The Hartree–Fock weight in [4]radialene, from energy moments

[4]Radialene, C₈H₈, is the planar ring C(CH₂)–C(CH₂)–C(CH₂)–C(CH₂), numbered 1 to 4 in that order, with C5 on C1, C6 on C2, C7 on C3 and C8 on C4. The ring atoms lie on a circle in the yz plane, with z pointing from its centre to C1 and numbers increasing from +z towards +y, and outside bonds are radial (120° angles within substituents). Its bonds, and their symmetric copies, are C1–C2 = 1.50, C1–C5 = 1.34 and C–H = 1.09 Å. Ĥ is the Coulomb Hamiltonian of 8 π electrons (48 more are frozen) in 8 orbitals: π₁² π₂² π₃² π₄² of Hartree–Fock (RHF) in cc-pVDZ, and the 4 virtual π combinations closest to the STO-3G space. Its rounded integrals define a finite-basis problem, not the continuum one. Energies are in mEh, with totals counted from E(RHF) = −307.511 Eh. The Fock levels are π₁ −514, π₂ −371, π₃ −371, π₄ −297, π₅ 155, π₆ 293, π₇ 293 and π₈ 483. Percentages are uncertified weights of vectors in excitations i → a of the RHF determinant (only the largest are listed).

ψ is the lowest of 492 ¹Ag states (in D₂h), with energy E₀. Bound w = |⟨Φ|ψ⟩|², for the RHF determinant Φ, from its Lanczos coefficients a_k (diagonal) and b_k, which encode its energy moments, and a sharp floor under the second level. Bounds are rounded outwards. Widths are taken from the printed bounds; other table entries, intermediate steps and diagnostics use unrounded values.

As exceptions, (V/D)², the share of the variance and the share of the slack come from the printed numbers.

The second ¹Ag level (34% π₄² → π₅²), rounded down, is β = 230. A verified Cholesky factorization of Ĥ − β plus a rank-one term proves that only ψ lies below it (this step needs the whole matrix, and is not timed below). So w is Φ's whole weight below 230. These are the heaviest excitations in ψ, each with the norm V and mean energy D of its part of ĤΦ, and the first-order weight (V/D)² (all uncertified):
excitation | coupling V | energy D | (V/D)² | weight in ψ
π₂ π₄ → π₅ π₆ | 72 | 819 | 0.0077 | 0.017
π₃ π₄ → π₅ π₇ | 72 | 819 | 0.0077 | 0.017
π₄² → π₅² | 53 | 525 | 0.010 | 0.014
π₃² → π₇² | 75 | 863 | 0.0076 | 0.0084
π₂² → π₆² | 75 | 863 | 0.0076 | 0.0084

Their V² make up 32% of the variance, b₁² = 277.46². With a₁ = 0, Cantelli's inequality gives w ≥ 230²/(230² + 277.46²) ≈ 0.407. Next, a₂ = 793.19, so the Ritz values are 396.595 ∓ √(396.595² + 277.46²) = −87.42 and 880.61. As E₀ is below the first, averaging (Ĥ − 880.61)² in Φ gives w ≤ (277.46² + 880.61²)/968.03² ≈ 0.910 (Gauss). For the other side, the pivots of the Lanczos matrix minus β start from d₁ = −230, with d₂ = 793.19 − 230 + 277.46²/230 = 897.9. Closing the chain with a* = β + b₂²/d₂ = 230 + 433.12²/897.9 = 438.9 makes β an eigenvalue, with the levels −129.8, 230 and 1131.9 (Gauss–Radau) and the lowest eigenvector (1, −0.4678, 0.3563). No spectrum with these moments has less weight below β (Chebyshev–Markov–Stieltjes), so w ≥ 1/(1 + 0.4678² + 0.3563²) ≈ 0.743.

Repeating this for 8 steps (0.8 ms to find a_k and b_k), the lowest levels also enclose E₀ (Lehmann, Ritz). The last column uses the uncertified w = 0.8622:
k | a_k | b_k | d_k | a* | E₀ ≥ | E₀ ≤ | w ≥ | w ≤ | width/(1 − w)
1 | 0 | 277 | −230 | −105 | −334.8 | 0 | 0.407 | 1 | 4.3
2 | 793 | 433 | 898 | 439 | −129.8 | −87.4 | 0.743 | 0.910 | 1.2
3 | 1387 | 604 | 948 | 614 | −108.2 | −100.3 | 0.832 | 0.876 | 0.32
4 | 1714 | 759 | 1100 | 753 | −104.4 | −102.6 | 0.854 | 0.867 | 0.094
5 | 1930 | 824 | 1177 | 807 | −103.54 | −103.11 | 0.8604 | 0.8640 | 0.026
6 | 1856 | 903 | 1049 | 1007 | −103.38 | −103.25 | 0.8618 | 0.8630 | 0.0087
7 | 1734 | 833 | 728 | 1184 | −103.345 | −103.306 | 0.86212 | 0.86255 | 0.0031
8 | 1830 | 838 | 646 | 1316 | −103.339 | −103.327 | 0.86219 | 0.86234 | 0.0011

At k = 3, 69% of the slack is in the lower bound, whose spectrum puts 0.084 at 230. The true second level has 0.0059, and the heaviest excited levels have 0.024 at 442 (41% π₁ → π₅), 0.018 at 512 (31% π₂ π₃ → π₆ π₇) and 0.026 at 571 (10% π₂² → π₅²), uncertified. Lowering β to 63 or −37 would leave w ≥ 0.747 or 0.437. Knowing E₀ = −103.34 would give Eckart's w ≥ 230/333.34 ≈ 0.689, and Gordon's w ≤ 1/(1 + (103.34/277.46)²) ≈ 0.879, and then [0.839, 0.866] at k = 2, [0.8582, 0.8631] at k = 3 and [0.8614, 0.8626] at k = 4.